Is there a gap in a qubit chain with the moves 0101 ↔ 1100, 0110 ↔ 1010 and 1011 ↔ 1110?

Each site of an infinite chain has the states |0⟩, |1⟩, and H = Σhᵢ, where hᵢ acts on 4 consecutive sites as P₁ + 2P₂ + P₃ + P₄, with orthogonal projectors on
P₁: 2|0101⟩ + |1100⟩
P₂: 2|0110⟩ + 3|1010⟩
P₃: |1011⟩ + 2|1110⟩
P₄: |1000⟩
Bound Δ, the infimum of the positive spectrum over all finite defects and domain walls between zero-energy states.

All bounds are rounded outwards (lower ones down, upper ones up). The percentage width comes from the printed bounds, as does the percentage after “at least”, which is rounded down.

The moves conserve the count N(1). Up to period 3, the repeating patterns on which no term acts are 0, 1 and 001.

Upper bounds. H maps a finite defect in such patterns only to other shapes and positions of it, and any positive level among these is at least Δ (z is the Bloch phase per step, tried at ±1). A search of hundreds of defects for low levels gave these examples:
- …000 11 000… and …000 101 000… form a closed class, which travels in steps of 2. On it 65H = [[118,60+26z⁻¹], [60+26z,207]]. At z = 1 the lowest level is (325 − √37505)/130 ≤ 1.011.
- …000 1 000… cannot move. On it H = 1.
- …111 0 111… only hops, in steps of 2. On it 5H = 5 + 2z + 2z⁻¹. At z = −1 this is 1/5.
- …000 10 111… reaches more than 1000 shapes. Keeping 3, 10, 40, 200, 1000 of them, always adding the narrowest neighbour (widths up to 4, 9, 29, 136, 669), and minimizing ⟨H²⟩/⟨H⟩, which ignores zero modes, gives Δ ≤ 0.810, 0.1288, 0.120989, 0.120988, 0.120988.

On 5 sites, h₁+h₂ splits the strings on which it acts into connected classes:
00101 01100 10100: [[52,26,0], [26,53,60], [0,60,90]]/65, characteristic polynomial x(65x² − 195x + 122), eigenvalues 0, 0.889, 2.11
00110 01010 11000: [[40,60,0], [60,142,26], [0,26,78]]/65, characteristic polynomial 65x³ − 260x² + 240x − 32, eigenvalues 0.160, 1.14, 2.70
01000 (and 2 more with this spectrum): 1
01011 01110 11001: [[5,2,2], [2,4,0], [2,0,1]]/5, eigenvalues 0, 3/5, 7/5
01101 10101 10110 11010 11100: [[40,60,0,0,0], [60,142,0,0,26], [0,0,53,60,26], [0,0,60,90,0], [0,26,26,0,65]]/65, characteristic polynomial x(4225x⁴ − 25350x³ + 49049x² − 32396x + 4372), eigenvalues 0, 0.179, 1.02, 2.11, 2.70
10111 11101 (and 1 more with this spectrum): [[1,2], [2,4]]/5, eigenvalues 0, 1

On 7 sites, h₁+h₂+h₃+h₄ has these lowest classes:
0000101 0001100 0010100 0110000 1010000: [[52,26,0,0,0], [26,53,60,0,0], [0,60,142,26,0], [0,0,26,118,60], [0,0,0,60,155]]/65, eigenvalues 0.133, 0.926, 1.15, 2.62, …
0000110 0001010 0011000 0101000 1100000: [[40,60,0,0,0], [60,142,26,0,0], [0,26,118,60,0], [0,0,60,207,26], [0,0,0,26,78]]/65, eigenvalues 0.167, 1.04, 1.40, 2.67, …
0001011 0001110 0011001 0101001 1100001: [[65,26,26,0,0], [26,52,0,0,0], [26,0,53,60,0], [0,0,60,142,26], [0,0,0,26,78]]/65, characteristic polynomial 1625x⁵ − 9750x⁴ + 20165x³ − 17660x² + 6080x − 512, eigenvalues 0.121, 0.595, 1.13, 1.41, …
the 25 strings connected to 0001101: eigenvalues 0.0159, 0.0323, 0.252, 0.331, …
the 28 strings connected to 0011011: eigenvalues 0.0627, 0.184, 0.203, 0.252, …
0101111 0111011 0111110 1100111: [[5,2,0,2], [2,5,2,0], [0,2,4,0], [2,0,0,1]]/5, characteristic polynomial x(x − 1)(25x² − 50x + 17), eigenvalues 0, (5 − 2√2)/5, 1, (5 + 2√2)/5
the 15 strings connected to 0110111: eigenvalues 0.0551, 0.160, 0.265, 0.515, …

Lower bounds. Let εₘ be the least nonzero level of m consecutive terms with open ends. Terms more than 3 apart commute, so their products are ≥ 0, and ‖h‖ ≤ 2. Squaring the block and adding its translates, as Knabe did, then gives Δ ≥ (mεₘ − 3² × 2)/(m − 3), which no length below makes positive. More flexibly, a semidefinite program makes Σᵢⱼhᵢhⱼ/(m − |i − j|) − γΣhᵢ/m + Y⊗1 − 1⊗Y ≥ 0 on the block, where Y acts on the excited states of m − 1 terms, within each class of strings that they connect. Over all translates Y cancels and only distant products are missing, so H² ≥ γH and Δ ≥ γ.
m | largest matrix | εₘ ≥ | in the class of | unknowns in Y | γ | seconds
4 | 28 | 0.0158 | 0001101 | 186 | fails (≈ −0.44) | 0.05
5 | 60 | 0.0264 | 00001101 | 928 | 0.0390 | 0.4
6 | 115 | 0.0264 | 000011011 | 4248 | 0.120987 | 9
7 | 237 | 0.0264 | 0000110111 | – | not run | 0.08

What mattered at m = 5. Each version of that inequality is limited by a worst block state (uncertified), whose products at distance 0, 1, … add up to about the best γ, in units of its energy. With Y = 0 it has <1, 19, 12, 12, 57% of its energy on successive terms, whereas Y forces equal shares.
version | % of its energy in the leading parts of h | products by distance | γ
Y = 0 | P₂: 72, P₁: 23, P₄: 5, P₃: <1 | 1.717, −0.015, −1.336, −1.339, ≈0 | none
no products beyond distance 3 | P₂: 44, P₃: 31, P₁: 22, P₄: 3 | 1.437, −0.376, −0.804, −0.394 | none
full | P₂: 44, P₃: 31, P₁: 21, P₄: 4 | 1.4394, −0.3773, −0.7169, −0.3580, 0.0519 | 0.0390

So 0.120987 ≤ Δ ≤ 0.120988, a width of under 0.001% of the upper bound. The level ε₇ ≤ 0.0265, with 6, 37, 31, 9, 17, <1, ≈0% of its energy on successive terms, lies at least 78% below Δ: the ends put it inside the bulk gap.